Error bounds on the spin population of Al in triplet AlSi⁺

AlSi⁺ has a bond of 2.82 Å, with z pointing from Al to Si. Ĥ is the Coulomb Hamiltonian of 6 electrons (20 more are frozen) in 8 orbitals: 7σ² 8σ² 9σ¹ 3π¹ of Hartree–Fock (ROHF) in cc-pVTZ, and the 4 virtual combinations closest to the STO-3G space. Its rounded integrals define a finite-basis problem, not the continuum one. Energies are in mEh, with totals counted from E(ROHF) = −530.544 Eh. The spin-averaged Fock levels are 7σ −777 (86% on Si), 8σ −598 (83% on Al), 9σ −335 (71% on Si), 3π −315/−86, 4π 30/32 and 10σ 114 (72% on Al). Percentages are uncertified weights of orbitals on atoms and, below, of vectors in excitations i → a of the ROHF determinant (only the largest are listed).

ψ is the lowest of 384 ³B₂ states (in C₂v), and A is the spin population of Al, n↑ − n↓ on that atom for the largest S_z. Operators are projected on these states. Atomic orbitals are the valence STO-3G functions, projected on the active orbitals and Löwdin-orthogonalized. Enclose ⟨A⟩ in ψ from the means E, a and standard deviations σ, Δ of Ĥ, A in trial states φ: configuration interaction truncated by excitation rank. A sharp floor under the second level may be used. Bounds are rounded outwards. Widths are taken from the printed bounds; other table entries, intermediate steps and diagnostics use unrounded values.

As an exception, ratios quoted in the text come from the printed numbers. Bounds on sin θ and the margin after ± are rounded up, and the worst-case cos θ down.

The one-electron matrix of n↑ has the rounded eigenvalues 0 (×4), 1 (×4). Filling the unrounded ones from either end with 4 up spins and 2 down spins gives A₋ = −2 ≤ A ≤ A₊ = 4. Shell by shell, ROHF gives 0.2958 (9σ) + 0.0408 (3π) ≈ 0.337. The determinant's Δ² = 0.532² is 58% 9σ → 10σ, 15% 8σ → 9σ and 14% 3π → 4π, and its σ² = 184² is 30% 8σ² → 4π², 18% 7σ² → 3π² and 8.2% 8σ² → 10σ². The second ³B₂ level (77% 8σ → 9σ), rounded down, is β = 110. A verified Cholesky factorization of Ĥ − β plus a rank-one term proves that only ψ lies below it (this step needs the whole matrix, and is not timed below).

Write ψ = φ cos θ + χ sin θ, with χ ⊥ φ. Any admixture of levels above β adds to the spread of φ's energy, so (Temple, Eckart) tan θ ≤ σ/(β − E), which for CISD is 41.62/(110 + 43.6): at worst, sin θ = 0.262 and cos θ = 0.9650. If B ⪰ 0 has mean b in φ, Cauchy–Schwarz gives ⟨B⟩ ≥ ⟨ψ|B|φ⟩²/b ≥ (b cos θ − Δ sin θ)²/b for a positive bracket (Weinhold). Here a = 0.366 and Δ = 0.5585. For B = A + 2 the bracket is 2.366×0.9650 − 0.5585×0.262 = 2.137, so ⟨A⟩ ≥ −2 + 2.137²/2.366 ≈ −0.07. For B = 4 − A the bracket is 3.634×0.9650 − 0.5585×0.262 = 3.360, so ⟨A⟩ ≤ 4 − 3.360²/3.634 ≈ 0.90. Without Δ, the bound a ± (A₊ − A₋) sin θ = 0.366 ± 1.57 is 3.2 times as wide.

The same steps for each trial state, with the milliseconds taken to find it, give:
φ | dimension | ms | E | σ | a | Δ | sin θ ≤ | lower | upper
ROHF | 1 | <0.1 | 0.0 | 184 | 0.337 | 0.532 | 0.859 | −1.77 | 3.45
CIS | 11 | 0.2 | −6.0 | 173 | 0.379 | 0.565 | 0.832 | −1.70 | 3.35
CISD | 81 | 0.4 | −43.6 | 41.6 | 0.366 | 0.559 | 0.262 | −0.07 | 0.90
CISDT | 221 | 2 | −44.1 | 34.3 | 0.371 | 0.563 | 0.218 | 0.02 | 0.78
CISDTQ | 349 | 4 | −44.9 | 2.04 | 0.372 | 0.563 | 0.0132 | 0.356 | 0.388
CISDTQ5 | 383 | 5 | −44.9 | 0.877 | 0.372 | 0.563 | 0.00567 | 0.365 | 0.379

The ROHF value, 0.3367, is first excluded by CISDTQ, and CISDTQ5 proves that correlation in this space raises ⟨A⟩ by 0.028 to 0.043. ⟨A⟩ is positive, as CISDT is the first to prove. The width at CISDTQ5 is 40% of 0.0349, the distance from ROHF's 0.3367 to the uncertified true 0.3716.

Diagonalization (uncertified) gives E₀ = −44.89 and ⟨A⟩ = 0.3716, and locates the slack. For some of the trial states, the table compares the bound on sin θ that an exact E₀ would allow with the true value, and then shows what the error χ is made of and how much it changes ⟨A⟩:
φ | E − E₀ | Eckart's √((E − E₀)/(β − E₀)) | true sin θ | χ | cosine of χ and (A − a)φ | linear term, sin 2θ ⟨χ, Aφ⟩ | ⟨A⟩ − a
CISD | 1.2 | 0.090 | 0.032 | 52% quadruples | 0.14 | 0.0049 | 0.0053
CISDT | 0.79 | 0.072 | 0.024 | 95% quadruples | 0.0053 | 0.00014 | 0.00018
CISDTQ | 0.0020 | 0.0037 | 0.0010 | 84% 5-fold excitations | 0.026 | 3.0×10⁻⁵ | 3.1×10⁻⁵
CISDTQ5 | 0.00033 | 0.0015 | 0.00038 | 99% 6-fold excitations | 0.0076 | 3.2×10⁻⁶ | 3.4×10⁻⁶

At CISDT, the bound on sin θ is 9.1 times the truth: it allows for an error only 155 above E₀, while the root-mean-square excitation is 1440. For CISDT, (A − a)φ is 93% singles and χ mainly quadruples, and taking the two as parallel overstates the linear term 190-fold.

With CISDTQ5's sin θ ≤ 0.00567, other observables are bounded too:
observable | range | ROHF | a | Δ | lower | upper
Al–Si spin correlation, the scalar product of the valence spins on the two atoms | [−3, 0.25] | 0.0242 | 0.0090 | 0.307 | 0.0054 | 0.0125
valence population of Al, the number of electrons in its atomic orbitals | [0, 6] | 2.301 | 2.306 | 0.532 | 2.300 | 2.313

Varying Al–Si, with new orbitals, CISDTQ5 gives:
Al–Si | β − E | σ | sin θ ≤ | range | a | Δ | lower | upper
2.50 Å | 140 | 1.09 | 0.00783 | [−2, 4] | 0.572 | 0.678 | 0.560 | 0.583
2.82 Å | 155 | 0.877 | 0.00567 | [−2, 4] | 0.372 | 0.563 | 0.365 | 0.379
3.30 Å | 184 | 0.515 | 0.00281 | [−2, 4] | 0.2210 | 0.441 | 0.2184 | 0.2235
3.80 Å | 210 | 0.252 | 0.00120 | [−2, 4] | 0.1235 | 0.337 | 0.1226 | 0.1244
4.50 Å | 240 | 0.0750 | 0.000313 | [−2, 4] | 0.04298 | 0.205 | 0.04285 | 0.04312

So ⟨A⟩ falls at each step from 2.50 Å to 4.50 Å.